A sum of squares for the XY model on a triangle

Each site has a spin ½ with Pauli matrices X, Y, Z, and a string is a product of these. Enclose the lowest eigenvalue E₀ of
  (a) H = −3X₁X₂ − 3X₁X₃ − 3X₂X₃ − Y₁Y₂ − Y₁Y₃ − Y₂Y₃
  (b) H = −2X₁X₂ − 2X₁X₃ − 2X₂X₃ − 3Y₁Y₂ − 3Y₁Y₃ − 3Y₂Y₃
  (c) H = −X₁X₂ − X₁X₃ − X₂X₃ − 2Y₁Y₂ − 2Y₁Y₃ − 2Y₂Y₃

Bounds are rounded outwards (lower ones down, upper ones up). Percentages come from the rounded numbers as printed.

(a) Giving each term its own lowest eigenvalue, E₀ ≥ −12. The aim is to write the energy as a constant plus squares A†A, whose means cannot be negative. H is unchanged by the site permutations (1 2 3) and (1 2). Average the ground state over the group that these generate, and write ≃ between operators that then have equal means. Then H ≃ −9X₁X₂ − 3Y₁Y₂. In A†A, two strings with real coefficients leave a cross term only if they commute, and a relative factor i reverses that. Take
  A₁ = Y₁Z₂ − 2Z₁Y₂ − 5Y₁Z₃ + 5Z₁Y₃ + Z₂Y₃
    A₁² = 56 − 4X₁X₂ − 10Z₂Z₃ + 2Y₁Y₃ − 20Y₂Y₃ − 50X₁X₃ + 10Z₁Z₂ ≃ 56 − 54X₁X₂ − 18Y₁Y₂
Let W = A₁², and compare it with the energy term by term:
operator | coefficient in W | in 6H
X₁X₂ | −54 | −54
Y₁Y₂ | −18 | −18
1 | 56 | 0
So 6H ≃ W − 56. As ⟨W⟩ ≥ 0, E₀ ≥ −28/3 ≥ −9.3334.

For an upper bound, take the state (unnormalized, with Z = 1 on ↑):
  3|↑↑↓⟩ + 3|↑↓↑⟩ + 3|↓↑↑⟩ + 2|↓↓↓⟩ on sites 1, 2 and 3, with ⟨X₁X₂⟩ = ⟨X₁X₃⟩ = ⟨X₂X₃⟩ = 30/31, ⟨Y₁Y₂⟩ = ⟨Y₁Y₃⟩ = ⟨Y₂Y₃⟩ = 6/31
This gives ⟨H⟩ = −3·(30/31) − 3·(30/31) − 3·(30/31) − 6/31 − 6/31 − 6/31 = −288/31 ≤ −9.2903.

Hence −9.3334 ≤ E₀ ≤ −9.2903, a gap of 0.46% of the trial energy's depth below the spectrum's mean (at 0). Numerically (uncertified) E₀ ≈ −9.2915, so the lower bound has 97% of the slack.

(b) Term by term, E₀ ≥ −15. Average as before. Then H ≃ −6X₁X₂ − 9Y₁Y₂. Take
  A₁ = 6Z₁X₂ − 9X₁Z₂ + 6Z₂X₃ − 2X₁Z₃ − 3X₂Z₃
    A₁² = 166 − 108Y₁Y₂ − 36Z₁Z₃ − 108X₁X₃ + 36Z₂Z₃ − 36Y₂Y₃ + 12X₁X₂ ≃ 166 − 144Y₁Y₂ − 96X₁X₂
Let W = A₁²:
operator | in W | in 16H
X₁X₂ | −96 | −96
Y₁Y₂ | −144 | −144
1 | 166 | 0
So 16H ≃ W − 166. Thus E₀ ≥ −83/8 = −10.375.

For an upper bound, take the state:
  |↑↑↑⟩ − 3|↑↓↓⟩ − 3|↓↑↓⟩ − 3|↓↓↑⟩ on sites 1, 2 and 3, with ⟨X₁X₂⟩ = ⟨X₁X₃⟩ = ⟨X₂X₃⟩ = 3/7, ⟨Y₁Y₂⟩ = ⟨Y₁Y₃⟩ = ⟨Y₂Y₃⟩ = 6/7
This gives ⟨H⟩ = −2·(3/7) − 2·(3/7) − 2·(3/7) − 3·(6/7) − 3·(6/7) − 3·(6/7) = −72/7 ≤ −10.2857.

Hence −10.375 ≤ E₀ ≤ −10.2857, a gap of 0.87% of the trial energy's depth below the spectrum's mean (at 0). Numerically E₀ ≈ −10.2915, so the lower bound has 94% of the slack.

(c) Term by term, E₀ ≥ −9. Average as before. Then H ≃ −3X₁X₂ − 6Y₁Y₂. Take
  A₁ = 15Y₂ − 15Y₃ + 5iX₁Z₂ − iZ₁X₃ − 3iX₁Z₃
    A₁†A₁ = 485 − 450Y₂Y₃ − 150X₁X₂ + 30Z₁Z₃ − 90X₁X₃ − 30Z₂Z₃ + 6Y₁Y₃ ≃ 485 − 444Y₁Y₂ − 240X₁X₂
Let W = A₁†A₁:
operator | in W | in 80H
X₁X₂ | −240 | −240
Y₁Y₂ | −444 | −480
1 | 485 | 0
So 80H ≃ W − 485 − 36Y₁Y₂. As ⟨W⟩ ≥ 0 and no string's mean exceeds 1 in size, E₀ ≥ (−485 − 36)/80 = −6.5125.

For an upper bound, take the state:
  |↑↑↑⟩ − 2|↑↓↓⟩ − 2|↓↑↓⟩ − 2|↓↓↑⟩ on sites 1, 2 and 3, with ⟨X₁X₂⟩ = ⟨X₁X₃⟩ = ⟨X₂X₃⟩ = 4/13, ⟨Y₁Y₂⟩ = ⟨Y₁Y₃⟩ = ⟨Y₂Y₃⟩ = 12/13
This gives ⟨H⟩ = −4/13 − 4/13 − 4/13 − 2·(12/13) − 2·(12/13) − 2·(12/13) = −84/13 ≤ −6.4615.

Hence −6.5125 ≤ E₀ ≤ −6.4615, a gap of 0.79% of the trial energy's depth below the spectrum's mean (at 0). Numerically E₀ ≈ −6.4641, so the lower bound has 95% of the slack.